Antiferromagnetic spin-1 bosons on the comb at filling 1

Each site of the infinite comb (a backbone of A sites, each with one B site hanging from it) holds any number of spin-1 bosons, with Cartesian components a, b, c, total number n and total spin S. An A site (1/2 of all) has 2 backbone bonds and 1 tooth bond, and a B site has 1 tooth bond.
H = −Σ_backbone K_ij − Σ_tooth K_ij + Σ u_i, with K_ij = a_i†a_j + b_i†b_j + c_i†c_j + h.c. and u = 8n(n − 1) + 0.8(S² − 2n).
Bound e, the lowest energy per site at mean density ⟨n⟩ = 1.

Bounds and percentage ranges are rounded outwards (lower ends down, upper ends up). Gaps and other percentages come from the printed numbers.

Anderson's bound writes H as a sum of overlapping cluster Hamiltonians h, each at least its lowest level. A chemical potential handles the density: replacing u by v = u − 6n shifts e by −6. Each h conserves N = Σ n, so small N can be diagonalized (levels at or near the minimum are rounded down, to certified floors). For the tail of large N, h is bounded by a sum of one-site floors, since ±K_ij ≤ n_i + n_j, and S² ≥ 0 gives u ≥ −9.6n + 8n².
A backbone bond has h = −K₁₂ + (1/3)(v₁ + v₂). For N = 0…3 the lowest levels are 0, −3, −4.7909, −3.44. For whole n the floor is (8/3)n² − 6.2n ≥ 2n − 86/15 on each end, so h ≥ 2N − 172/15, which is at least −3.4667 from N = 4 on.
A tooth bond, from A to B, has h = −K₁₂ + (1/3)v₁ + v₂. For N = 0…3 the lowest levels are 0, −6.236, −8.4459, −6.24. For whole n the floor is (8/3)n² − 6.2n ≥ 8n − 18.6 on A and 8n² − 16.6n ≥ 8n − 17.2 on B, so h ≥ 8N − 35.8, which is at least −3.8 from N = 4 on.
So e ≥ 6 + 1/2 × (−4.7909) + 1/2 × (−8.4459) ≥ −0.619.

Trial states bound e from above. The best Gutzwiller product of one-site states that was found has n = 1. On-site energy 0 and hopping 0 give e ≤ 0.000. Products of clusters of 2 sites, holding all the tooth bonds, give −0.152. A pair gas starts from n = 1 everywhere, each site in its lowest state, with energy 0. Exciting a bond to the normalized first-order correction to its two sites costs Δ = 15.27, with matrix element τ = 1.976 on backbone and tooth bonds. Let ψ be the square root of a distribution that excites disjoint bonds with weight y² each, y = 0.12. As ψ ≥ 0 and no off-diagonal element of H is positive, other hops can be dropped, and a bond that is excited with probability w adds at most w(Δ − 2τ/y). The monomer–dimer recursion gives w ≥ 0.01343 and 0.01381. With 1/2 and 1/2 bonds per site that adds at most −0.240, so e ≤ −0.240. Matrix-product states of bond dimension 2, 4 and 8 give −0.133, −0.255 and −0.256.

In the table, a cluster's bonds first have equal weights within a class, each with its share of its ends. Then each u, n and bond gets its own weight. The chemical potential is optimized for every entry. Sectors up to the listed N (lower for a row's smaller clusters) are certified one by one, on symmetric states, which hold the lowest level by Perron–Frobenius. A star is all the bonds at one site. Gaps from the reweighted bounds to −0.256 are relative to T = 0.513, the size of the hopping energy in the matrix-product state.
clusters | sites | N ≤ | states in the largest sector | e ≥ (equal) | e ≥ (reweighted) | gap | seconds
bonds | 2, 2 | 11 | 4368 | −0.619 | −0.574 | 62% | 1
pairs of adjacent bonds of one class + tooth bonds | 3, 2 | 7 | 3312 | −0.492 | −0.448 | 37% | 0.5
stars | 4 | 10 | 181974 | −0.336 | −0.316 | 12% | 50
sections 2 sites long | 4 | 8 | 37854 | −0.402 | −0.402 | 28% | 2

Once averaged over the lattice's symmetries, a state has the same ⟨n⟩, ⟨u⟩ and ⟨K⟩ throughout each class, and reweighting exploits that. The optimum of the equally weighted stars has these uncertified averages:
part | averages | its best share of the class's u or K
α: 1 A site of degree 3 | ⟨n⟩ = 1.00, ⟨u⟩ = 0.59 | 0.87
β: 2 A sites of degree 1 | ⟨n⟩ = 1.00, ⟨u⟩ = 0.27 | 0.13
γ: 1 B site of degree 1 | ⟨n⟩ = 1.00, ⟨u⟩ = 0.20 | 1.00
2 backbone bonds α–β | ⟨K⟩ = 0.69 | 1.00
1 tooth bond α–γ | ⟨K⟩ = 0.66 | 1.00
After reweighting, ⟨u⟩ = 0.51 on A sites, ⟨u⟩ = 0.17 on B sites, ⟨K⟩ = 0.72 on backbone bonds and ⟨K⟩ = 0.60 on tooth bonds. Leaving the weights of n or of u unoptimized gives −0.323 or −0.336. With all weights free, also making equivalent sites agree on every P(n) up to n = 4 gives −0.315. At the reweighted optimum (−0.316) the 4-site cluster has N = 4. Thus −0.315 ≤ e ≤ −0.256, and the Gutzwiller bound is too high by 49% to 62% of T.

With the hopping scaled by s, using reweighted pairs of adjacent bonds of one class + tooth bonds:
s | e ≥ | Gutzwiller e ≤
1/4 | −0.028 | 0.000
1/2 | −0.113 | 0.000
3/4 | −0.254 | 0.000
5/4 | −0.689 | −0.025
3/2 | −0.970 | −0.147
2 | −1.628 (limited by the tail) | −0.582
As e is concave in s, the true hopping energy at s = 1 is at least (−1.628 + 0.256)/1 = −1.372 and at most (−0.256 + 0.028)/0.75 = −0.304.